The one-dimensional soft-Coulomb model of [H–Li–H]²⁺

Three electrons on a continuous line repel by w(r) = 1/√(r² + 1), in atomic units. Fixed nuclei of charges 1, 3 and 1 at x = −1.5, 0 and 1.5 attract each with v(x) = −1/√((x + 1.5)² + 1) − 3/√(x² + 1) − 1/√((x − 1.5)² + 1). E is the lowest doublet. Nuclear repulsion is not included.

Bounds, including those on v, orbital energies and Onsager's cost, are rounded outwards (lower ones down, upper ones up). Gaps and the percentage recovered come from the printed numbers.

Cutting the line at ±8 with Neumann conditions can only lower E, and v ≥ −0.629 outside. With one, two or three electrons out there, their repulsion dropped and the rest bounded as below, the energy is at least −6.249 − 0.629 = −6.878, −3.508 − 2 × 0.629 = −4.766 or −3 × 0.629 = −1.887. So a lower bound for |x| < 8 holds on the whole line, up to −6.878.

At the nuclei, v(0) = −1/√3.25 − 3 − 1/√3.25 = −4.109 and v(1.5) = −1/√10 − 3/√3.25 − 1 = −2.980. Inside the cuts, orbitals 1 to 6 have energies of at least −3.508, −2.576, −1.921, −1.388, −1.042, −0.816. Dropping w gives E ≥ −2 × 3.508 − 2.576 = −9.592.

Onsager: w is positive definite, so the three electrons with countercharges 0.8, 1.3 and 0.8 at −1.5, 0 and 1.5 have energy ≥ 0, self-terms included. In place of their repulsion, v becomes −0.2/√((x + 1.5)² + 1) − 1.7/√(x² + 1) − 0.2/√((x − 1.5)² + 1), at a cost of ½(3 + 0.8² + 1.3² + 0.8²)w(0) + 2.08w(1.5) + 0.64w(3) ≤ 4.342. The new levels inside the cuts give E ≥ −2 × 1.470 − 0.837 − 4.342 = −8.119, recovering 78% of w's effect (about 1.88).

A preliminary trial state gives E ≤ −7.7. Bazley's inequality w ≥ P[P(w + c)⁻¹P]⁻¹P − c holds for any projection P and shift c > 0. If P keeps the orbital products with energy under the cutoff −7.7 + 3c, all others stay at or above −7.7, and a finite matrix gives the bound. Projected singly, the pairs in the orbitals (1,1,2), even or odd under exchange, would trade means for harmonic means:
pair | number | ⟨w⟩ | 1/⟨1/(w + 0.05)⟩ − 0.05
(1,1) even | 1 | 0.785 | 0.735
(1,2) odd | 1.5 | 0.639 − 0.102 ≈ 0.537 | 0.493
(1,2) even | 0.5 | 0.639 + 0.102 ≈ 0.741 | 0.678
First order is about −9.592 + 0.785 + 1.5 × 0.537 + 0.5 × 0.741 ≈ −7.631. The cutoff −7.55 keeps nine doublets and gives −7.736. The best trial state's main configurations in the first eight orbitals have these uncertified weights.
orbitals | energy | in that matrix's lowest state | in the best trial state
(1,1,2) | −2 × 3.508 − 2.576 = −9.592 | 0.9471 | 0.9364
(1,1,4) | −2 × 3.508 − 1.388 = −8.404 | 0.0293 | 0.0336
(1,2,3) | −3.508 − 2.576 − 1.921 = −8.005 | 0.0231 | 0.0279
(1,1,6) | −2 × 3.508 − 0.816 = −7.832 | 0.0005 | 0.0008
(1,2,5) | −3.508 − 2.576 − 1.042 = −7.126 | left out | 0.0003
(2,2,4) | −2 × 2.576 − 1.388 = −6.540 | left out | 0.0002
all others | – | under 0.0005 | 0.0008

Rayleigh–Ritz with walls at ±8 gives upper bounds, and gaps are relative to w's effect, 1.88.
c | cutoff | Neumann states | lower | upper | gap | time
0.05 | −7.55 | 9 | −7.736 | −7.706 | 1.6% | 40 ms
0.3 | −6.8 | 22 | −7.722 | −7.707 | 0.80% | 40 ms
0.7 | −5.6 | 58 | −7.7137 | −7.7092 | 0.24% | 50 ms
1.5 | −3.2 | 272 | −7.71077 | −7.71004 | 0.039% | 0.10 s
3 | 1.3 | 1219 | −7.710276 | −7.710203 | 0.0039% | 1.1 s
At the fixed cutoff −3.2, c = 0.075 gives −7.71253, c = 0.75 gives −7.71118, c = 1.5 gives −7.71077 and c = 1.65 gives only the omitted states' −3.2 − 3 × 1.65 = −8.15. Altogether −7.710276 ≤ E ≤ −7.710203.

Moving the three nuclei gives:
spacings | nuclear repulsion | that plus E
0.5, 0.5 | 6w(0.5) + w(1) = 6.0737 | [−2.56043, −2.55995]
1, 1 | 6w(1) + w(2) = 4.6899 | [−3.52246, −3.52205]
1.5, 1.5 | 6w(1.5) + w(3) = 3.6444289 | [−4.065848, −4.065774]
2, 2 | 6w(2) + w(4) = 2.9258 | [−4.30201, −4.30143]
3, 3 | 6w(3) + w(6) = 2.0618 | [−4.4064, −4.4049]
The total falls at each step outwards.